7 + 6 unequal charges on the sphere S³ with the Yukawa repulsion exp(−2r)/r

13 classical particles lie on the unit sphere in ℝ⁴: 7 of kind A with charge q = 1 and 6 of kind B with charge q = 3. A pair at chord distance r has the energy qq′ times exp(−2r)/r. Enclose the lowest total energy E₀.

Bounds are rounded outwards (lower ones down, upper ones up). Unless stated otherwise, gaps come from the printed bounds.

Write exp(−2r)/r as f(t), with t = x·y = 1 − r²/2. The zonal polynomials of S³ are P₁ = t, P₂ = (4t² − 1)/3, P₃ = 2t³ − t, P₄ = (16t⁴ − 12t² + 1)/5, … By the addition theorem, Σ_ij z_i z_j P_k(t_ij) ≥ 0 for any weights z.

First take z = q. Then any h = Σ c_k P_k ≤ f with c₁, c₂, … ≥ 0 gives E₀ ≥ [625c₀ − 61h(1)]/2, as Σq = 25 and Σq² = 61. That is the Delsarte–Yudin problem for M = 625/61 ≈ 10.246 equal particles. If their low multipoles vanished, a particle's partners would have Σ t^j = M⟨t^j⟩ − 1, with the uniform average ⟨t^j⟩, that is −1, 1.5615, −1, 0.2807, … The best h of degree m touches f at the nodes t of their Gauss or Radau rule, with weights w, and proves 30.5 Σ w f. The table uses the unrounded t and w.
m | t (w) | f(t) | lower bound
1 | −0.108 (9.25) | 0.03421 | 9.64
2 | −1 (1.53), 0.068 (7.72) | 0.009158, 0.04775 | 11.67
3 | −0.720 (2.73), 0.149 (6.51) | 0.01320, 0.05636 | 12.297

A single h touches f at the same t for all pairs, whatever their charges. Instead give pairs of the kinds a and b their own h_ab = c_ab + Σ G_k[a, b] P_k ≤ f. If the matrices G_k are positive semidefinite, each multipole term T_k = ½ Σ_ij q_i q_j G_k[a_i, a_j] P_k(t_ij) is nonnegative, and E is a constant plus Σ_pairs qq′(f − h_ab) + Σ T_k. A certificate of degree 3, checked in interval arithmetic, is
h_AA = 0.07629 + 0.1579 P₁ + 0.1389 P₂ + 0.0809 P₃
h_AB = 0.07019 + 0.1233 P₁ + 0.0908 P₂ + 0.0359 P₃
h_BB = 0.06157 + 0.0963 P₁ + 0.0594 P₂ + 0.016 P₃
The G_k pass an exact positivity test, with determinants 2.9×10⁻⁶, 6.0×10⁻⁶, 5.6×10⁻⁶. The constant is qq′c_ab for each pair, less ½q² Σ_k G_k[a, a] for each particle:
E₀ ≥ 21 × 0.07629 + 126 × 0.07019 + 135 × 0.06157 − 3.5 × 0.3777 − 27 × 0.1717 = 12.80013.

Semidefinite programs give the best certificates. The middle columns are the dual optimum's nearest shell with at least 0.05 partners, as t (partners), and are uncertified.
degree | A around A | A around B | B around B | lower bound | seconds
1 | 0.01 (6) | −0.072 (7) | −0.159 (5) | 9.71 | 0.07
2 | 0.257 (5.62) | 0.126 (5.34) | −0.021 (4.5) | 11.86 | 0.09
3 | 0.471 (2.83) | 0.246 (4.77) | 0.009 (3.9) | 12.807 | 0.1
4 | 0.457 (3.46) | 0.252 (4.26) | 0.016 (4.14) | 12.823 | 0.2
7 | 0.442 (3.4) | 0.253 (4.35) | 0.025 (4) | 12.827 | 0.3
14 | 0.442 (3.4) | 0.253 (4.35) | 0.025 (4) | 12.827 | 0.5

The best of 800 numerical descents has its nearest pairs in these ranges (up to four in a row).
pairs | t (partners) | energy of all such pairs
A around A | 0.5 to 0.46 (3.43), −0.05 (0.86), −0.69 (1.71) | 1.7140
A around B | 0.3 (2), 0.23 (1), 0.09 (1), −0.41 (1) | 5.9134
B around B | 0.06 to 0.05 (4), −0.89 (1) | 5.3039
So 12.827 ≤ E₀ ≤ 12.932. Relative to the upper bound, the gap is 4.9% with a single h of degree 3, and with matrices 25% at degree 1, 8.3% at 2, 0.97% at 3, 0.84% at 4, 0.81% at 7 and 0.81% at 14.

From unrounded values, the last gap comes from f − h on AB pairs (37%), T₅ (23%), T₄ (17%), f − h on AA pairs (10%) and other terms, each no larger (13% in all). In the degree-14 certificate, the top eigenvectors of G₁, G₂, …, times the charges, weight a B 2.28, 1.84, 1.19, 0.21, −1.04 times as much as an A, against the charge ratio 3.